Energy bounds for the spin-1 Ising–Heisenberg chain with bonds from the substitution A → AB, B → ABBB

An infinite chain has spins Sₙ of length 1 (ħ = 1). A bond of type A adds 0.5 SᶻₙSᶻₙ₊₁ to H, and one of type B adds Sₙ·Sₙ₊₁. The letters are those of the infinite word that A → AB, B → ABBB generates. Bound the ground-state energy per site, e.

Bounds are rounded outwards (lower ones down, upper ones up). Gaps come from the printed bounds.

The word begins ABABBBABABBBABBBABBBABAB. The letter counts transform by [[1, 1], [1, 3]], with leading eigenvalue 2 + √2, so A and B have frequencies (2 − √2)/2 and √2/2. Counting longer words in the substituted ones gives theirs likewise. Share each term equally among the windows of three spins that hold it. H is the sum of the windows' operators, so e is at least the mean of their lowest levels.

bonds | frequency | operator | lowest level
AB | (2 − √2)/2 | 0.25 Sᶻ₁Sᶻ₂ + 0.5 S₂·S₃ | −1.0743
BA | (2 − √2)/2 | 0.5 S₁·S₂ + 0.25 Sᶻ₂Sᶻ₃ | −1.0743
BB | −1 + √2 | 0.5 S₁·S₂ + 0.5 S₂·S₃ | −1.5

So e ≥ −1.2507.

On four spins equal shares give −1.2568. Shares may depend on the word, if they still add up along the chain. These optimized and rounded ones do better:

bonds | frequency | operator | lowest level
ABA | (3 − 2√2)/2 | 0.25 Sᶻ₁Sᶻ₂ + S₂·S₃ + 0.25 Sᶻ₃Sᶻ₄ | −2.1485
ABB | (−1 + √2)/2 | 0.25 Sᶻ₁Sᶻ₂ + 0.7 S₂·S₃ + 0.3 S₃·S₄ | −1.7256
BAB | (2 − √2)/2 | 0 | 0
BBA | (−1 + √2)/2 | 0.3 S₁·S₂ + 0.7 S₂·S₃ + 0.25 Sᶻ₃Sᶻ₄ | −1.7256
BBB | (−1 + √2)/2 | 0.3 S₁·S₂ + 0.4 S₂·S₃ + 0.3 S₃·S₄ | −1.5170

So e ≥ −1.2133.

On five spins equal shares give −1.2119. These optimized and rounded ones do better:

bonds | frequency | operator | lowest level
ABAB | (3 − 2√2)/2 | 0.05 Sᶻ₁Sᶻ₂ + 0.45 S₂·S₃ + 0.2 Sᶻ₃Sᶻ₄ + 0.05 S₄·S₅ | −1.0509
ABBB | (−1 + √2)/2 | 0.2 Sᶻ₁Sᶻ₂ + 0.55 S₂·S₃ + 0.45 S₃·S₄ + 0.3 S₄·S₅ | −2.0797
BABA | (3 − 2√2)/2 | 0.05 S₁·S₂ + 0.2 Sᶻ₂Sᶻ₃ + 0.45 S₃·S₄ + 0.05 Sᶻ₄Sᶻ₅ | −1.0509
BABB | (−1 + √2)/2 | 0.05 S₁·S₂ + 0.05 Sᶻ₂Sᶻ₃ + 0.1 S₃·S₄ + 0.05 S₄·S₅ | −0.3452
BBAB | (−1 + √2)/2 | 0.05 S₁·S₂ + 0.1 S₂·S₃ + 0.05 Sᶻ₃Sᶻ₄ + 0.05 S₄·S₅ | −0.3452
BBBA | (−1 + √2)/2 | 0.3 S₁·S₂ + 0.45 S₂·S₃ + 0.55 S₃·S₄ + 0.2 Sᶻ₄Sᶻ₅ | −2.0797

So e ≥ −1.1848.

From above, cut the chain into blocks in symmetrized ground states, so that cut bonds average to zero. For example, open blocks have ground energies −0.500 for A, −2.000 for B, −2.481 for ABA, −3.398 for ABB, −4.055 for BAB and −4.646 for BBB. Optimized cuts give e ≤ −0.999 for blocks of up to 2 spins, −1.133 for 4, −1.139 for 6, −1.144 for 8 and −1.147 for 10. With up to six, the main blocks are BBBAB (51% of the spins) and BBB (48%). After 5 substitutions A and B become blocks of 232 and 560 spins that tile the chain with the frequencies of A and B. On them, matrix-product states of bond dimension 16 have energies of at most −267.06 and −646.74, so the mean energy over the mean length gives e ≤ −1.154.

In the optimized lower bounds below, each window may pass to the next any operator on their common spins, which can beat the shares printed above. A gap is the distance to −1.154, as a fraction of |e| ≈ 1.154.

spins | words | equal shares | gap | optimized | gap | time
3 | 3 | −1.2507 | 8.4% | −1.239 | 7.4% | 0.2 s
4 | 5 | −1.2568 | 8.9% | −1.194 | 3.5% | 0.7 s
5 | 6 | −1.2119 | 5.0% | −1.171 | 1.5% | 8 s

Hence −1.171 ≤ e ≤ −1.154. The lower bound comes from the optimized windows of five spins in this table, by a separate certificate that is not printed.